Cluster expansion of a lattice gas on the simple cubic lattice: how to share the energy among clusters

The infinite simple cubic lattice consists of the integer points (x, y, z), with metric R² = x² + y² + z². Each site has an occupation n = 0 or 1, and H = Σ V nᵢnⱼ + Σ W nᵢnⱼnₖ − Σ μ nᵢ, counting each pair once, with couplings labelled by symmetry class. W₁ acts on every image of the right triangle (0,0,0), (1,0,0), (0,1,0) (12 per site). W₂ acts on every image of the straight row (0,0,0), (1,0,0), (2,0,0) (3 per site).

class | R² | example | pairs per site
1 | 1 | (0,0,0) to (1,0,0) | 3

Bound the ground-state energy per site, E₀, for (V₁, W₁, W₂, μ) = (5, 1, 1, 47), (3, 1, 1, 29) and (10, 3, −2, 102).

Lower bounds given as decimals are rounded down. Gaps come from the printed bounds.

With spatial averages θ = ⟨n⟩, P = ⟨nᵢnⱼ⟩ and T = ⟨nᵢnⱼnₖ⟩, the energy per site is E = 3V₁P₁ + 12W₁T₁ + 3W₂T₂ − μθ. If a cluster's energy ε averages to E over its symmetry images, then E₀ ≥ min ε. Equal shares divide each coefficient by the number of such terms in the cluster. Optimized shares, from a linear program, move weight between terms that are congruent under the lattice's symmetries. Consistent marginals also allow differences of congruent products that are not in H, which average to zero too. Every bound is checked exactly on all states. The clusters need not be nested, and a site's letter also stands for its value.

sites | cluster | terms in θ, P₁, T₁, T₂ | states up to symmetry
7 | a (0,0,−1), b (0,−1,0), c (−1,0,0), d (0,0,0), e (1,0,0), f (0,1,0), g (0,0,1) | 7, 6, 12, 3 | 20
10 | a (0,0,−1), b (1,0,−1), c (0,−1,0), d (1,−1,0), e (0,0,0), f (1,0,0), g (0,1,0), k (1,1,0), l (0,0,1), m (1,0,1) | 10, 13, 24, 4 | 123
12 | a (0,0,0), b (1,0,0), c (2,0,0), d (0,1,0), e (1,1,0), f (2,1,0), g (0,0,1), k (1,0,1), l (2,0,1), m (0,1,1), o (1,1,1), p (2,1,1) | 12, 20, 44, 4 | 378
13 | a (−1,0,−1), b (0,0,−1), c (0,1,−1), d (−1,−1,0), e (0,−1,0), f (−1,0,0), g (0,0,0), k (1,0,0), l (0,1,0), m (1,1,0), o (0,−1,1), p (0,0,1), r (1,0,1) | 13, 18, 36, 3 | 828

The 7-site cluster can be checked by hand. The table below lists its states up to symmetry, with their sums of the terms in θ, P₁, T₁, T₂, and their energies.
For (5, 1, 1, 47), equal shares for (θ, P₁, T₁, T₂) are (−47/7, 5/2, 1, 1), which gives ε₁ ≥ −282/7. Adding (183/70)(a + b + c + e + f + g) − (549/35)d, which averages to 0, gives ε₁′ ≥ −123/5.
For (3, 1, 1, 29), equal shares are (−29/7, 3/2, 1, 1), which gives ε₂ ≥ −174/7. Adding (23/14)(a + b + c + e + f + g) − (69/7)d, which averages to 0, gives ε₂′ ≥ −15.
For (10, 3, −2, 102), equal shares are (−102/7, 5, 3, −2), which gives ε₃ ≥ −612/7. Adding (181/35)(a + b + c + e + f + g) − (1086/35)d, which averages to 0, gives ε₃′ ≥ −282/5.

abcdefg | sums of its terms | 14ε₁ | 10ε₁′ | 14ε₂ | 2ε₂′ | 7ε₃ | 5ε₃′
0000000 | 0, 0, 0, 0 | 0 | 0 | 0 | 0 | 0 | 0
0000001 | 1, 0, 0, 0 | −94 | −41 | −58 | −5 | −102 | −47
0000011 | 2, 0, 0, 0 | −188 | −82 | −116 | −10 | −204 | −94
0000111 | 3, 0, 0, 0 | −282 | −123 | −174 | −15 | −306 | −141
0001000 | 1, 0, 0, 0 | −94 | −224 | −58 | −28 | −102 | −228
0001001 | 2, 1, 0, 0 | −153 | −240 | −95 | −30 | −169 | −250
0001011 | 3, 2, 1, 0 | −198 | −246 | −118 | −30 | −215 | −257
0001111 | 4, 3, 3, 0 | −229 | −242 | −127 | −28 | −240 | −249
0010100 | 2, 0, 0, 0 | −188 | −82 | −116 | −10 | −204 | −94
0010101 | 3, 0, 0, 0 | −282 | −123 | −174 | −15 | −306 | −141
0010111 | 4, 0, 0, 0 | −376 | −164 | −232 | −20 | −408 | −188
0011100 | 3, 2, 0, 1 | −198 | −246 | −118 | −30 | −250 | −282
0011101 | 4, 3, 2, 1 | −229 | −242 | −127 | −28 | −275 | −274
0011111 | 5, 4, 5, 1 | −246 | −228 | −122 | −24 | −279 | −251
0110110 | 4, 0, 0, 0 | −376 | −164 | −232 | −20 | −408 | −188
0110111 | 5, 0, 0, 0 | −470 | −205 | −290 | −25 | −510 | −235
0111110 | 5, 4, 4, 2 | −246 | −228 | −122 | −24 | −314 | −276
0111111 | 6, 5, 8, 2 | −249 | −204 | −103 | −18 | −297 | −238
1110111 | 6, 0, 0, 0 | −564 | −246 | −348 | −30 | −612 | −282
1111111 | 7, 6, 12, 3 | −238 | −170 | −70 | −10 | −294 | −210

For (5, 1, 1, 47), take vacancies only where x + y − z ≡ 0 mod 3 (3-site cell, space group P-3m1). Its moments (θ, P₁, T₁, T₂) are (2/3, 1/3, 1/6, 0), so E₀ ≤ −73/3. The table gives a lowest state of each cluster under equal shares, and its lower bounds. Gaps, in brackets, are relative to the ordering energy (a uniformly random configuration’s energy minus this one’s), −143/8 + 73/3 = 155/24. Consistent marginals gain nothing over optimized shares on these clusters.

sites | lowest state | equal | optimized
7 | 1110111 | −282/7 (247%) | −123/5 (4.1%)
10 | 1111001111 | −2144/65 (134%) | −73/3
12 | 011101101110 | −1663/66 (13%) | −73/3
13 | 1111110111111 | −382/13 (78%) | −73/3

So E₀ = −73/3. On 7 sites equal shares pick 1110111, which, averaged over the cluster's symmetries, gives ⟨d⟩ = 0 but ⟨a⟩ = 1, although these are congruent.

For (3, 1, 1, 29), take particles only where x + y + z ≡ 0 mod 2 (2-site cell, rock-salt order). Its moments are (1/2, 0, 0, 0), so E₀ ≤ −29/2. Gaps, in brackets, are relative to the ordering energy, −83/8 + 29/2 = 33/8. Consistent marginals gain nothing over optimized shares on these clusters.

sites | lowest state | equal | optimized
7 | 1110111 | −174/7 (251%) | −15 (12%)
10 | 1111001111 | −1328/65 (144%) | −29/2
12 | 011101101110 | −14.997 (12%) | −29/2
13 | 1111110111111 | −218/13 (55%) | −29/2

So E₀ = −29/2.

For (10, 3, −2, 102), take vacancies only at (0,0,0), with periods (1,1,1), (1,−1,1), (−1,1,1) (4-site cell, space group Im-3m). Its moments are (3/4, 1/2, 1/4, 1/2), so E₀ ≤ −111/2. Gaps, in brackets, are relative to the ordering energy, −159/4 + 111/2 = 63/4. Consistent marginals gain nothing over optimized shares on these clusters.

sites | lowest state | equal | optimized
7 | 1110111 | −612/7 (203%) | −282/5 (5.7%)
10 | 1111001111 | −4704/65 (107%) | −111/2
12 | 101111111101 | −626/11 (8.9%) | −111/2
13 | 1111110111111 | −808/13 (42%) | −111/2

So E₀ = −111/2.

The linear programs for the two largest clusters took 0.2 s on 12 sites and 0.4 s on 13 sites.